Two-orbital bosons with pair exchange on the ABAB chain at filling 1/2

Each site of the infinite ABAB chain (sites of two types alternate) holds any number of bosons a and b, with n = n_a + n_b. An A site (1/2 of all) has 2 neighbours, and a B site has 2 neighbours.
H = −Σ_⟨ij⟩ K_ij + Σ u_i, with K_ij = a_i†a_j + b_i†b_j + h.c. and u = 3.3n(n − 1) − 0.3(a†² + b†²)(a² + b²), to which B sites add 5n.
Bound e, the lowest energy per site at mean density ⟨n⟩ = 1/2.

Bounds and percentage ranges are rounded outwards (lower ends down, upper ends up). Gaps and other percentages come from the printed numbers.

Anderson's bound writes H as a sum of overlapping cluster Hamiltonians h, each at least its lowest level. Single bonds need no chemical potential here. Each h conserves N = Σ n, so small N can be diagonalized (levels at or near the minimum are rounded down, to certified floors). For the tail of large N, h is bounded by a sum of one-site floors, since ±K_ij ≤ n_i + n_j, and (a†² + b†²)(a² + b²) ≤ n² gives u ≥ −3.3n + 3n² before the shift on B.
A bond, from A to B, has h = −K₁₂ + ½u₁ + ½u₂. For N = 0…2 the lowest levels are 0, −0.35079, 1.0144. For whole n the floor is 1.5n² − 2.65n ≥ 2n − 3.3 on A and 1.5n² − 0.15n ≥ 2n − 0.65 on B, so h ≥ 2N − 3.95, which is at least 0.05 from N = 2 on. So e ≥ −0.35079 ≥ −0.3508.

For the star of bonds around a B site, let h be u + 0.13n at the centre, plus the mean of u + 0.13n − 2K over its 2 neighbours. For N = 0…2 the lowest levels are 0, −0.3031, −0.30384. For whole n the floor is 3n² − 0.17n ≥ 1.92n on the centre and 1.5n² − 2.585n ≥ 1.92n − 3.01 on each of 2 tips, so h ≥ 1.92N − 6.02, which is at least −0.26 from N = 3 on. The stars add up to H with u replaced by u + 0.13n, so e ≥ −0.065 + 1/2 × (−0.30384) ≥ −0.2170.

Trial states bound e from above. The best Gutzwiller product of one-site states that was found has probabilities P(0), P(1), … ≈ 0.074, 0.908, 0.018, <0.001, … with a condensate amplitude of 0.44 on A, and 0.945, 0.055, <0.001, … with a condensate amplitude of 0.23 on B. From its unrounded amplitudes, on-site energy 0.1943 and hopping −0.207 give e ≤ −0.0127. Products of clusters of 2 sites, holding 1/2 of the bonds, give −0.0962. Matrix-product states of bond dimension 2, 4, 8 and 12 give −0.1877, −0.1989, −0.1989 and −0.1989.

In the table, a cluster's bonds first have equal weights within a class, each with its share of its ends. Then each u, n and bond gets its own weight. The chemical potential is optimized for every entry. Sectors up to the listed N are certified one by one, on symmetric states, which hold the lowest level by Perron–Frobenius. Gaps from the reweighted bounds to −0.1989 are relative to T = 0.395, the size of the hopping energy in the matrix-product state.
clusters | sites | N ≤ | states in the largest sector | e ≥ (equal) | e ≥ (reweighted) | gap | seconds
bonds | 2 | 18 | 1330 | −0.3508 | −0.3508 | 38% | 0.5
stars | 3, 3 | 5 | 136 | −0.2616 | −0.2170 | 4.6% | 0.3
4 consecutive sites | 4 | 6 | 1716 | −0.2407 | −0.2168 | 4.5% | 0.8
5 consecutive sites | 5, 5 | 7 | 5776 | −0.2295 | −0.2024 | 0.89% | 2
6 consecutive sites | 6 | 10 | 352716 | −0.2234 | −0.2023 | 0.86% | 350

Once averaged over the lattice's symmetries, a state has the same ⟨n⟩, ⟨u⟩ and ⟨K⟩ throughout each class, and reweighting exploits that. The optimum of the equally weighted 6 consecutive sites has these uncertified averages:
part | averages | its best share of the class's u or K
α: 1 B site of degree 1 | ⟨n⟩ = 0.06, ⟨u⟩ = 0.31 | 0.03
β: 1 A site of degree 2 | ⟨n⟩ = 0.90, ⟨u⟩ = 0.01 | 0.18
γ: 1 B site of degree 2 | ⟨n⟩ = 0.07, ⟨u⟩ = 0.37 | 0.54
δ: 1 A site of degree 2 | ⟨n⟩ = 0.93, ⟨u⟩ = 0.04 | 0.79
ε: 1 B site of degree 2 | ⟨n⟩ = 0.10, ⟨u⟩ = 0.49 | 0.43
ζ: 1 A site of degree 1 | ⟨n⟩ = 0.94, ⟨u⟩ = 0.02 | 0.03
1 bond α–β | ⟨K⟩ = 0.47 | 0.03
1 bond β–γ | ⟨K⟩ = 0.38 | 0.22
1 bond γ–δ | ⟨K⟩ = 0.40 | 0.32
1 bond δ–ε | ⟨K⟩ = 0.43 | 0.28
1 bond ε–ζ | ⟨K⟩ = 0.51 | 0.15
After reweighting, ⟨u⟩ = 0.39 on B sites, ⟨u⟩ = 0.03 on A sites and ⟨K⟩ = 0.41 on bonds. Leaving the weights of n, of u or of the bonds unoptimized gives −0.2065, −0.2050 or −0.2127. With all weights free, also making equivalent sites agree on every P(n) up to n = 4 gives −0.2022. Thus −0.2022 ≤ e ≤ −0.1989, and the Gutzwiller bound is too high by 47% to 48% of T.

With the hopping scaled by s, using reweighted 5 consecutive sites:
s | e ≥ | Gutzwiller e ≤
1/4 | −0.0126 | 0.0001
1/2 | −0.0501 | 0.0001
3/4 | −0.1131 | 0.0001
5/4 | −0.3186 | −0.1016
3/2 | −0.4609 | −0.2404
2 | −0.8100 | −0.5942
As e is concave in s, the true hopping energy at s = 1 is at least (−0.3186 + 0.1989)/0.25 = −0.4788 and at most (−0.1989 + 0.1131)/0.25 = −0.3432.